Which types of cubic operator raise the lower bound

Example 1: the radical CH₅BP (SMILES CB[PH]), in 6-31G

The radical CH₅BP (SMILES CB[PH]). Its nuclei are fixed at these points, in Å:
C 0.025 −0.253 1.762
B −0.043 0.652 0.474
P 0.028 −0.053 −1.262
H4 0.772 0.109 2.468
H5 −0.928 −0.195 2.291
H6 0.227 −1.306 1.572
H7 −0.109 1.818 0.59
H8 −0.314 −1.368 −0.935
We keep 17 electrons in 34 localized ROHF/6-31G orbitals of the doublet, and freeze 14 core electrons. Filled in Hartree–Fock: 1 = σ(C–B), 2 = σ(C–H4), 3 = σ(C–H5), 4 = σ(C–H6), 5 = σ(B–P), 6 = σ(B–H7), 7 = sp(P), 8 = σ(P–H8). Half filled: 9 = p(P). Empty: 10 = σ*(C–B), 11 = σ*(C–H4), 12 = σ*(C–H5), 13 = σ*(C–H6), 14 = p(B), 15 = σ*(B–P), 16 = σ*(B–H7), 17 = σ*(P–H8). Outer (empty, and beyond the valence shells): 18–21 = s, px, py, pz on C; 22–25 = s, px, py, pz on B; 26–29 = s, px, py, pz on P; 30 = s on H4; 31 = s on H5; 32 = s on H6; 33 = s on H7; 34 = s on H8.

H is the Hamiltonian in these orbitals, defined by its integrals rounded to doubles, and E₀ is its lowest doublet energy, in this finite basis and not the continuum. Energies are in millihartree, measured from the Hartree–Fock energy, rounded to −406.09052 hartree. Hartree–Fock means the solution that our iterations reach, which need not be the lowest. Bounds are proved, rounding errors included, and other numbers are only computed. The bounds are rounded outwards, and the windows between them come from the printed numbers, as do percentages. A solve can stop short of its optimum, usually by under 0.1 millihartree, so two solves of the same program can differ slightly.

A lower bound L comes from a semidefinite program that writes H − L as a sum of squares, plus terms that vanish at this electron number and spin. The P, Q and G conditions supply the squares O†O in which O is a sum of terms a_p a_q (P), of terms a†_p a†_q (Q), or of terms a†_p a_q and a constant (G). The T2′ condition supplies (C + u)†(C + u) + (C + v)(C + v)†, whose three-body parts cancel. Here C is a sum of cubic terms a†_p a_q a_r, and u and v are sums of single annihilators. We take the state with S_z = S, and use the terms of T2′ that change S_z by ½. The dual program minimizes the energy over one- and two-electron density matrices that give the vanishing terms a zero mean and no allowed square a negative one. No real state need have these relaxed density matrices. A square's mean is a quadratic form in its coefficients, so each condition says that this form's matrix has no negative eigenvalue. To write it, we normal-order the terms with respect to Hartree–Fock, and count distinct products of spin-orbital operators as orthonormal.

An upper bound comes from a trial state, for which we try two or more choices of orbitals and starting point, suggested by a rough solve with T2′, and keep the most promising. Apart from the bound, we compute the state's second-order perturbation correction, from a random sample of its terms if there are too many to sum.

A selected-CI trial state of about 1 million determinants in localized orbitals gives E₀ ≤ −225.0, and second-order perturbation theory would lower its energy by 5.4. P, Q and G give E₀ ≥ −313.8, so the window between the bounds is 88.8 wide.

The whole T2′ matrix has rows for 34³ = 39304 index triples pqr. It gives E₀ ≥ −232.5, a window of 7.5. We now build it up by type, with u and v ranging over all orbitals. We sort the orbitals into classes: b = 2–4, 6, 8 (filled bonds to H); B = 11–13, 16, 17 (empty antibonds to H); f = 1, 5, 7 (other filled); h = 9 (half filled); e = 10, 14, 15, 18–34 (other empty). A pattern such as e†be stands for the terms a†_p a_q a_r with p in e, one of q and r in b and the other in e, and ∗ is any orbital. Each round tries adding each of several patterns, and keeps the one that gains most per new triple. We stop after 11 rounds, or sooner if we have 94% of the whole matrix's gain or fewer than three candidates.

Before trying a change, we find the lowest and the fifth-lowest eigenvalue of the enlarged T2′ matrix at the present relaxed density matrices, in thousandths. A negative eigenvalue is a violation, and any above −0.05 is shown as 0.

We consider the patterns with at most one ∗. A round's candidates are those that hold under 45% of all triples and would add something, counting as one any that would add the same triples. If that makes 20 or more, we cut them down to those that would add at least 10% to our triples, or at least 2% of all triples. If there are more than twelve candidates, we make a quick estimate of the lowest eigenvalue with each, and try the seven with the lowest ratio of that to (new triples)^0.6, and four others at random.

Round 1. We try 11 of the 114 candidates.
pattern | new triples | lowest eigenvalue | fifth
b†bh | 50 | 0 | 0
b†B∗ | 1575 | −6.6 | −2.0
B†Bh | 50 | 0 | 0
B†h∗ | 335 | 0 | 0
f†f∗ | 585 | −3.5 | −1.7
f†he | 120 | 0 | 0
f†e∗ | 2880 | −6.3 | −3.7
h†B∗ | 315 | −2.1 | 0
e†f∗ | 3900 | −8.8 | −2.6
∗†bb | 850 | −5.2 | −1.4
∗†fh | 204 | −1.7 | 0
Gains (here and below, from the unrounded bounds), largest first: e†f∗ 1.6, ∗†bb 1.3, b†B∗ 0.73, f†e∗ 0.55, f†f∗ 0.10, h†B∗ 0.01, ∗†fh 0.01, b†bh 0.00, B†Bh 0.00, B†h∗ 0.00, f†he 0.00.
We add ∗†bb, which makes 850 triples and gives E₀ ≥ −312.5, a window of 87.5.

Round 2, with ∗†bb. We try 11 of the 79 candidates.
pattern | new triples | lowest eigenvalue | fifth
B†bf | 150 | −4.8 | −4.2
B†BB | 125 | −4.2 | −3.0
f†Bf | 90 | −4.0 | −2.4
f†f∗ | 585 | −7.3 | −5.3
e†b∗ | 5800 | −6.2 | −5.3
e†ff | 180 | −2.5 | −1.3
∗†bf | 1020 | −9.9 | −7.4
∗†Bf | 1020 | −5.4 | −3.8
∗†ff | 306 | −5.7 | −3.0
∗†fh | 204 | −4.5 | −1.3
∗†he | 1360 | −2.1 | −1.3
Gains, largest first: ∗†bf 7.9, e†b∗ 6.8, f†f∗ 3.5, ∗†Bf 2.5, B†bf 2.3, f†Bf 1.4, ∗†ff 1.4, B†BB 1.2, e†ff 0.52, ∗†fh 0.31, ∗†he 0.24.
We add f†Bf, which makes 940 triples and gives E₀ ≥ −311.1, a window of 86.1.

Round 3, with ∗†bb and f†Bf. We try 11 of the 77 candidates.
pattern | new triples | lowest eigenvalue | fifth
B†bf | 150 | −3.5 | −3.1
B†BB | 125 | −2.7 | −1.6
f†Be | 600 | −1.7 | −0.1
f†fe | 360 | −4.2 | −2.1
f†f∗ | 495 | −5.5 | −4.0
h†ee | 400 | −0.1 | 0
e†h∗ | 1340 | −4.0 | −2.6
∗†bB | 1700 | −5.3 | −4.7
∗†bf | 1020 | −8.2 | −7.5
∗†ff | 306 | −5.8 | −3.4
∗†fh | 204 | −4.5 | −1.3
Gains, largest first: ∗†bf 8.9, ∗†bB 4.2, B†bf 2.5, f†f∗ 2.0, ∗†ff 1.7, f†fe 1.3, e†h∗ 1.2, B†BB 0.75, ∗†fh 0.50, f†Be 0.09, h†ee 0.03.
We add B†bf, which makes 1090 triples and gives E₀ ≥ −308.6, a window of 83.6.

Round 4, with ∗†bb, f†Bf and B†bf. We try 11 of the 76 candidates.
pattern | new triples | lowest eigenvalue | fifth
b†ee | 2000 | −1.2 | −0.1
B†ee | 2000 | −1.7 | −1.0
f†bB | 150 | −3.3 | −1.8
f†fe | 360 | −6.3 | −2.7
f†f∗ | 495 | −7.6 | −4.6
h†f∗ | 195 | −3.3 | −1.0
e†bB | 1000 | −2.4 | −1.5
e†ff | 180 | −6.1 | −2.1
∗†ff | 306 | −10.0 | −5.1
∗†fh | 204 | −5.2 | −1.8
∗†fe | 4080 | −10.0 | −6.9
Gains, largest first: ∗†fe 7.0, ∗†ff 4.0, f†f∗ 3.3, f†fe 2.2, e†ff 1.7, e†bB 0.77, ∗†fh 0.75, f†bB 0.68, B†ee 0.67, h†f∗ 0.49, b†ee 0.04.
We add ∗†ff, which makes 1396 triples and gives E₀ ≥ −304.6, a window of 79.6.

Round 5, with ∗†bb, f†Bf, B†bf and ∗†ff. We try 11 of the 69 candidates.
pattern | new triples | lowest eigenvalue | fifth
b†ee | 2000 | −4.6 | −0.4
B†fe | 600 | −3.0 | −1.9
B†h∗ | 335 | −2.8 | −1.6
f†fe | 360 | −6.7 | −3.5
f†f∗ | 468 | −8.0 | −5.6
f†h∗ | 201 | −5.2 | −2.0
h†f∗ | 186 | −4.9 | −2.3
e†bf | 600 | −10.1 | −5.3
e†f∗ | 3720 | −17.3 | −11.6
∗†bf | 870 | −12.0 | −6.6
∗†fh | 204 | −11.6 | −4.3
Gains, largest first: e†f∗ 20.8, ∗†bf 14.1, e†bf 11.1, f†f∗ 4.6, f†fe 3.4, ∗†fh 3.3, h†f∗ 1.1, f†h∗ 0.73, B†h∗ 0.72, B†fe 0.49, b†ee 0.41.
We add e†bf, which makes 1996 triples and gives E₀ ≥ −293.5, a window of 68.5.

Round 6, with ∗†bb, f†Bf, B†bf, ∗†ff and e†bf. We try 11 of the 63 candidates.
pattern | new triples | lowest eigenvalue | fifth
b†he | 200 | −1.0 | −0.3
B†b∗ | 1300 | −5.1 | −4.3
f†fe | 360 | −6.2 | −3.4
f†f∗ | 468 | −8.8 | −5.8
f†h∗ | 201 | −7.3 | −2.6
f†ee | 1200 | −3.9 | −1.8
h†e∗ | 960 | −11.3 | −4.8
e†h∗ | 1340 | −15.2 | −5.6
∗†bf | 270 | −6.5 | −3.2
∗†bh | 340 | −7.1 | −3.8
∗†fh | 204 | −15.9 | −5.2
Gains, largest first: e†h∗ 8.7, ∗†fh 5.7, f†f∗ 5.4, B†b∗ 4.2, ∗†bh 3.7, f†fe 3.3, h†e∗ 3.0, ∗†bf 3.0, f†h∗ 0.98, f†ee 0.41, b†he 0.19.
We add ∗†fh, which makes 2200 triples and gives E₀ ≥ −287.8, a window of 62.8.

Round 7, with ∗†bb, f†Bf, B†bf, ∗†ff, e†bf and ∗†fh. We try 11 of the 55 candidates.
pattern | new triples | lowest eigenvalue | fifth
b†h∗ | 305 | −3.0 | −2.0
b†ee | 2000 | −2.5 | −0.6
B†h∗ | 305 | −6.5 | −2.0
f†f∗ | 450 | −8.2 | −4.5
h†b∗ | 290 | −5.0 | −3.4
h†e∗ | 960 | −9.2 | −4.2
e†BB | 500 | −1.3 | −1.0
e†h∗ | 1220 | −10.0 | −4.7
∗†bf | 270 | −7.7 | −4.0
∗†bh | 340 | −13.2 | −4.8
∗†Bh | 340 | −3.4 | −2.4
Gains, largest first: ∗†bh 5.8, e†h∗ 5.6, f†f∗ 4.4, ∗†bf 3.5, h†e∗ 2.8, h†b∗ 2.4, B†h∗ 1.6, ∗†Bh 1.1, b†h∗ 0.70, e†BB 0.60, b†ee 0.27.
We add ∗†bh, which makes 2540 triples and gives E₀ ≥ −282.0, a window of 57.0.

Round 8, with ∗†bb, f†Bf, B†bf, ∗†ff, e†bf, ∗†fh and ∗†bh. We try 11 of the 52 candidates.
pattern | new triples | lowest eigenvalue | fifth
b†Be | 1000 | −1.5 | −0.5
b†B∗ | 1575 | −5.3 | −4.5
b†f∗ | 900 | −5.9 | −3.5
B†h∗ | 255 | −4.3 | −2.3
f†b∗ | 840 | −7.7 | −4.5
f†f∗ | 450 | −8.3 | −4.4
h†b∗ | 280 | −4.5 | −2.7
h†e∗ | 960 | −8.5 | −3.7
e†h∗ | 1020 | −6.4 | −3.2
∗†bf | 270 | −7.7 | −4.4
∗†Bh | 340 | −5.1 | −2.6
Gains, largest first: f†f∗ 4.9, f†b∗ 4.2, ∗†bf 4.0, b†B∗ 3.4, b†f∗ 2.6, e†h∗ 2.6, h†e∗ 2.5, h†b∗ 2.0, ∗†Bh 1.0, B†h∗ 0.50, b†Be 0.31.
We add ∗†bf, which makes 2810 triples and gives E₀ ≥ −278.0, a window of 53.0.

Round 9, with ∗†bb, f†Bf, B†bf, ∗†ff, e†bf, ∗†fh, ∗†bh and ∗†bf. We try 11 of the 47 candidates.
pattern | new triples | lowest eigenvalue | fifth
b†be | 1000 | −7.1 | −2.9
b†b∗ | 1250 | −8.4 | −4.0
f†Be | 600 | −1.4 | −0.7
f†fe | 360 | −4.4 | −2.8
h†B∗ | 315 | −3.9 | −2.4
h†e∗ | 960 | −8.4 | −3.8
e†f∗ | 3000 | −6.7 | −5.6
∗†Bf | 930 | −3.9 | −3.1
∗†Bh | 340 | −5.1 | −2.6
∗†fe | 4080 | −9.1 | −6.6
∗†he | 1360 | −9.2 | −3.9
Gains, largest first: ∗†fe 10.0, e†f∗ 7.8, b†b∗ 4.2, ∗†he 3.2, f†fe 2.6, h†e∗ 2.5, ∗†Bf 2.4, b†be 2.2, ∗†Bh 1.0, h†B∗ 0.87, f†Be 0.32.
We add f†fe, which makes 3170 triples and gives E₀ ≥ −275.4, a window of 50.4.

Round 10, with ∗†bb, f†Bf, B†bf, ∗†ff, e†bf, ∗†fh, ∗†bh, ∗†bf and f†fe. We try 11 of the 45 candidates.
pattern | new triples | lowest eigenvalue | fifth
b†be | 1000 | −6.7 | −2.0
b†b∗ | 1250 | −7.9 | −3.7
b†ee | 2000 | −3.7 | −1.0
B†B∗ | 1575 | −7.9 | −4.6
B†fe | 600 | −1.5 | −1.0
B†e∗ | 4800 | −6.6 | −4.0
h†e∗ | 960 | −7.4 | −2.8
e†h∗ | 1020 | −6.2 | −2.6
∗†Bh | 340 | −4.9 | −2.5
∗†he | 1360 | −8.5 | −3.3
∗†ee | 13600 | −11.1 | −5.6
Gains, largest first: ∗†ee 6.4, B†e∗ 5.0, B†B∗ 4.0, b†b∗ 3.5, ∗†he 2.9, e†h∗ 2.5, h†e∗ 2.4, b†be 1.7, ∗†Bh 1.0, B†fe 0.83, b†ee 0.46.
We add ∗†Bh, which makes 3510 triples and gives E₀ ≥ −274.4, a window of 49.4.

Round 11, with ∗†bb, f†Bf, B†bf, ∗†ff, e†bf, ∗†fh, ∗†bh, ∗†bf, f†fe and ∗†Bh. We try 11 of the 44 candidates.
pattern | new triples | lowest eigenvalue | fifth
b†be | 1000 | −5.6 | −2.0
b†b∗ | 1250 | −6.6 | −3.0
b†fe | 600 | −1.1 | −0.7
B†b∗ | 1250 | −5.7 | −4.6
h†ee | 400 | −1.5 | −0.4
h†e∗ | 960 | −6.8 | −2.5
e†he | 800 | −5.3 | −1.9
e†h∗ | 820 | −6.1 | −2.4
e†ee | 8000 | −4.6 | −2.4
∗†be | 6800 | −7.8 | −5.8
∗†he | 1360 | −8.1 | −3.4
Gains, largest first: ∗†be 9.1, B†b∗ 4.9, ∗†he 3.6, e†ee 3.3, b†b∗ 3.2, e†h∗ 2.6, h†e∗ 2.5, e†he 2.1, b†be 1.7, b†fe 0.79, h†ee 0.33.
We add B†b∗, which makes 4760 triples and gives E₀ ≥ −269.5, a window of 44.5.

So 12% of the triples gain 44.3 of the possible 81.3, or 54%.

Example 2: HBe···Cl···H with Cl 2.67 Å from Be and 1.56 Å from H4 (doublet), in 6-31G

The definitions and methods carry over from above, with every symbol now referring to this example.

The reacting complex HBe···Cl···H, with Cl 2.67 Å from Be and 1.56 Å from H4, in a straight line. Its nuclei are fixed at these points, in Å:
Cl 0 0 0.568
Be 0 0 −2.102
H3 0 0 −3.381
H4 0 0 2.128
We keep 11 electrons in 20 localized ROHF/6-31G orbitals of the doublet, and freeze 12 core electrons. Filled in Hartree–Fock: 1 = s(Cl), 2 = px(Cl), 3 = py(Cl), 4 = σ(Cl–H4), 5 = σ(Be–H3). Half filled: 6 = sp(Be) + s(H4). Empty: 7 = σ*(Be–Cl–H4), 8 = px(Be), 9 = py(Be), 10 = σ*(Be–H3). Outer (empty, and beyond the valence shells): 11–14 = s, px, py, pz on Cl; 15–18 = s, px, py, pz on Be; 19 = s on H3; 20 = s on H4.

Energies are in millihartree, measured from the Hartree–Fock energy, rounded to −475.13998 hartree.

A selected-CI trial state of about 1 million determinants in localized orbitals gives E₀ ≤ −101.0, and second-order perturbation theory would lower its energy by less than 0.01. P, Q and G give E₀ ≥ −116.3, so the window between the bounds is 15.3 wide.

The whole T2′ matrix has rows for 20³ = 8000 index triples pqr. It gives E₀ ≥ −101.5, a window of 0.5. We now build it up by type, with u and v ranging over all orbitals. We sort the orbitals into classes: c = 4, 7 (most correlated, with an occupation in the trial state more than 0.06 from Hartree–Fock's); f = 1–3, 5 (other filled); h = 6 (half filled); e = 8–20 (other empty). A pattern such as e†ce stands for the terms a†_p a_q a_r with p in e, one of q and r in c and the other in e, and ∗ is any orbital.

We consider the patterns with at most one ∗.

Round 1. We try 11 of the 65 candidates.
pattern | new triples | lowest eigenvalue | fifth
c†c∗ | 152 | −0.9 | 0
c†fe | 208 | 0 | 0
f†ch | 16 | 0 | 0
f†fh | 32 | 0 | 0
f†f∗ | 576 | −0.9 | −0.4
f†ee | 676 | 0 | 0
f†e∗ | 1404 | −2.4 | −1.1
e†fe | 1352 | −1.8 | −1.2
e†f∗ | 1872 | −2.6 | −1.4
∗†ch | 80 | −0.4 | 0
∗†fe | 2080 | −2.1 | −1.6
Gains (here and below, from the unrounded bounds), largest first: e†f∗ 1.2, ∗†fe 1.2, e†fe 0.56, f†e∗ 0.38, f†f∗ 0.08, c†c∗ 0.02, c†fe 0.01, f†ch 0.01, f†fh 0.01, f†ee 0.01, ∗†ch 0.01.
We add e†f∗, which makes 1872 triples and gives E₀ ≥ −115.2, a window of 14.2.

Round 2, with e†f∗. We try 11 of the 21 candidates.
pattern | new triples | lowest eigenvalue | fifth
c†fe | 208 | −0.7 | −0.5
c†f∗ | 288 | −2.7 | −1.7
f†ce | 208 | −1.0 | −0.1
f†c∗ | 304 | −2.3 | −1.3
f†fe | 416 | −1.7 | −1.0
f†f∗ | 576 | −2.9 | −2.0
f†e∗ | 1404 | −4.2 | −2.1
h†e∗ | 351 | −1.5 | −1.1
e†c∗ | 780 | −2.0 | −1.2
∗†fe | 728 | −2.3 | −1.8
∗†he | 520 | −1.3 | −0.7
Gains, largest first: c†f∗ 2.6, f†e∗ 2.5, f†f∗ 2.4, ∗†fe 1.8, f†c∗ 1.6, e†c∗ 1.2, f†fe 1.0, h†e∗ 0.82, ∗†he 0.70, f†ce 0.38, c†fe 0.28.
We add c†f∗, which makes 2160 triples and gives E₀ ≥ −112.5, a window of 11.5.

Round 3, with e†f∗ and c†f∗. We try 11 of the 19 candidates.
pattern | new triples | lowest eigenvalue | fifth
c†e∗ | 494 | −1.3 | −1.2
f†ce | 208 | −1.0 | −0.5
f†c∗ | 304 | −3.1 | −1.5
f†fe | 416 | −0.7 | −0.7
f†f∗ | 576 | −2.4 | −1.7
f†ee | 676 | −2.6 | −0.7
f†e∗ | 1404 | −4.3 | −1.8
h†e∗ | 351 | −1.7 | −1.2
e†c∗ | 780 | −2.4 | −1.5
∗†ce | 1040 | −2.9 | −1.9
∗†fe | 520 | −1.7 | −1.3
Gains, largest first: f†e∗ 2.5, ∗†ce 2.3, f†f∗ 2.2, f†c∗ 1.7, e†c∗ 1.7, c†e∗ 1.3, ∗†fe 1.3, h†e∗ 1.0, f†fe 0.87, f†ee 0.60, f†ce 0.44.
We add f†c∗, which makes 2464 triples and gives E₀ ≥ −110.9, a window of 9.9.

Round 4, with e†f∗, c†f∗ and f†c∗. We try 11 of the 17 candidates.
pattern | new triples | lowest eigenvalue | fifth
f†f∗ | 512 | −2.3 | −1.2
f†ee | 676 | −2.8 | −0.6
f†e∗ | 1196 | −3.9 | −1.3
h†ee | 169 | −0.9 | −0.4
h†e∗ | 351 | −1.4 | −1.2
e†ce | 676 | −1.3 | −0.8
e†he | 338 | −2.0 | −0.5
e†h∗ | 403 | −2.1 | −1.1
∗†ce | 832 | −1.6 | −1.2
∗†he | 520 | −2.5 | −0.9
∗†ee | 3380 | −4.6 | −1.3
Gains, largest first: f†e∗ 2.2, ∗†ee 2.1, ∗†ce 2.0, f†f∗ 1.7, ∗†he 1.5, h†e∗ 1.2, e†ce 1.1, e†h∗ 1.1, f†ee 0.84, e†he 0.60, h†ee 0.21.
We add h†e∗, which makes 2815 triples and gives E₀ ≥ −109.7, a window of 8.7.

Round 5, with e†f∗, c†f∗, f†c∗ and h†e∗. We try 11 of the 14 candidates.
pattern | new triples | lowest eigenvalue | fifth
c†e∗ | 494 | −1.6 | −1.1
f†fe | 416 | −0.8 | −0.5
f†f∗ | 512 | −2.0 | −1.4
f†ee | 676 | −3.1 | −0.5
f†e∗ | 1196 | −4.3 | −1.3
e†c∗ | 780 | −1.9 | −1.6
e†he | 338 | −1.8 | −0.3
e†h∗ | 403 | −1.9 | −0.9
∗†ce | 780 | −1.4 | −1.1
∗†he | 494 | −2.1 | −0.9
∗†ee | 3211 | −3.6 | −1.3
Gains, largest first: f†e∗ 2.1, e†c∗ 2.0, ∗†ee 1.8, f†f∗ 1.7, ∗†ce 1.7, c†e∗ 1.3, ∗†he 1.2, e†h∗ 0.96, f†ee 0.87, f†fe 0.84, e†he 0.57.
We add f†f∗, which makes 3327 triples and gives E₀ ≥ −108.0, a window of 7.0.

Round 6, with e†f∗, c†f∗, f†c∗, h†e∗ and f†f∗.
pattern | new triples | lowest eigenvalue | fifth
c†ee | 338 | −0.3 | −0.1
c†e∗ | 494 | −1.2 | −0.9
f†ee | 676 | −2.3 | −0.4
f†e∗ | 780 | −3.2 | −0.9
e†ce | 676 | −0.9 | −0.7
e†c∗ | 780 | −1.5 | −1.4
e†he | 338 | −0.7 | −0.3
e†h∗ | 403 | −1.0 | −0.6
e†ee | 2197 | −0.7 | −0.6
∗†ce | 780 | −1.2 | −0.9
∗†he | 494 | −1.0 | −0.6
∗†ee | 3211 | −2.5 | −0.8
Gains, largest first: e†c∗ 1.8, ∗†ee 1.6, ∗†ce 1.5, f†e∗ 1.4, c†e∗ 1.2, ∗†he 1.1, e†ce 0.95, e†h∗ 0.91, e†ee 0.82, f†ee 0.78, e†he 0.51, c†ee 0.23.
We add c†e∗, which makes 3821 triples and gives E₀ ≥ −106.9, a window of 5.9.

Round 7, with e†f∗, c†f∗, f†c∗, h†e∗, f†f∗ and c†e∗.
pattern | new triples | lowest eigenvalue | fifth
f†ee | 676 | −2.0 | −0.5
f†e∗ | 780 | −2.9 | −0.9
e†ce | 676 | −0.6 | −0.5
e†c∗ | 780 | −1.1 | −1.0
e†he | 338 | −0.7 | −0.4
e†h∗ | 403 | −0.9 | −0.6
e†ee | 2197 | −0.7 | −0.5
∗†he | 442 | −0.9 | −0.4
∗†ee | 2873 | −2.1 | −0.7
Gains, largest first: f†e∗ 1.5, e†c∗ 1.5, ∗†ee 1.5, ∗†he 0.92, e†h∗ 0.88, f†ee 0.83, e†ce 0.83, e†ee 0.83, e†he 0.51.
We add e†h∗, which makes 4224 triples and gives E₀ ≥ −106.0, a window of 5.0.

Round 8, with e†f∗, c†f∗, f†c∗, h†e∗, f†f∗, c†e∗ and e†h∗.
pattern | new triples | lowest eigenvalue | fifth
f†ee | 676 | −1.5 | −0.4
f†e∗ | 780 | −2.3 | −0.8
e†ce | 676 | −0.7 | −0.4
e†c∗ | 728 | −0.9 | −0.7
e†ee | 2197 | −0.7 | −0.6
∗†ee | 2873 | −1.6 | −0.7
Gains, largest first: f†e∗ 1.3, ∗†ee 1.3, e†c∗ 1.1, e†ce 0.82, e†ee 0.76, f†ee 0.75.
We add f†e∗, which makes 5004 triples and gives E₀ ≥ −104.7, a window of 3.7.

Round 9, with e†f∗, c†f∗, f†c∗, h†e∗, f†f∗, c†e∗, e†h∗ and f†e∗.
pattern | new triples | lowest eigenvalue | fifth
e†ce | 676 | −0.5 | −0.3
e†c∗ | 728 | −0.7 | −0.6
e†ee | 2197 | −0.3 | −0.2
Gains, largest first: e†c∗ 0.98, e†ce 0.70, e†ee 0.57.
We add e†c∗, which makes 5732 triples and gives E₀ ≥ −103.7, a window of 2.7.

Round 10, with e†f∗, c†f∗, f†c∗, h†e∗, f†f∗, c†e∗, e†h∗, f†e∗ and e†c∗. We try 11 of the 19 candidates.
pattern | new triples | lowest eigenvalue | fifth
c†cc | 8 | −1.2 | −0.4
c†ch | 8 | −1.0 | −0.3
c†c∗ | 16 | −1.5 | −0.9
c†hh | 2 | −0.2 | 0
c†h∗ | 10 | −1.0 | −0.3
f†hh | 4 | −0.7 | 0
h†c∗ | 24 | −1.0 | −0.4
h†ff | 16 | −0.2 | −0.1
h†hh | 1 | −0.4 | 0
h†h∗ | 13 | −0.7 | −0.3
∗†ch | 12 | −1.1 | −0.6
Gains, largest first: c†c∗ 1.4, ∗†ch 0.95, h†c∗ 0.85, c†cc 0.75, h†h∗ 0.61, c†h∗ 0.60, c†ch 0.54, h†hh 0.18, h†ff 0.17, c†hh 0.04, f†hh 0.04.
We add h†hh, which makes 5733 triples and gives E₀ ≥ −103.5, a window of 2.5.

Round 11, with e†f∗, c†f∗, f†c∗, h†e∗, f†f∗, c†e∗, e†h∗, f†e∗, e†c∗ and h†hh. We try 11 of the 18 candidates.
pattern | new triples | lowest eigenvalue | fifth
c†cc | 8 | −1.1 | −0.3
c†ch | 8 | −0.7 | −0.2
c†c∗ | 16 | −1.5 | −0.8
c†hh | 2 | −0.2 | 0
c†h∗ | 10 | −0.7 | −0.2
f†hh | 4 | −0.6 | 0
h†cf | 16 | −0.2 | −0.1
h†c∗ | 24 | −0.9 | −0.4
h†ff | 16 | −0.2 | −0.1
∗†cc | 12 | −1.2 | −0.5
∗†hh | 6 | −0.6 | −0.1
Gains, largest first: c†c∗ 1.2, ∗†cc 0.91, h†c∗ 0.74, c†cc 0.69, c†h∗ 0.42, c†ch 0.35, h†cf 0.25, h†ff 0.18, ∗†hh 0.09, c†hh 0.04, f†hh 0.04.
We add c†cc, which makes 5741 triples and gives E₀ ≥ −102.8, a window of 1.8.

So 72% of the triples gain 13.5 of the possible 14.8, or 91%.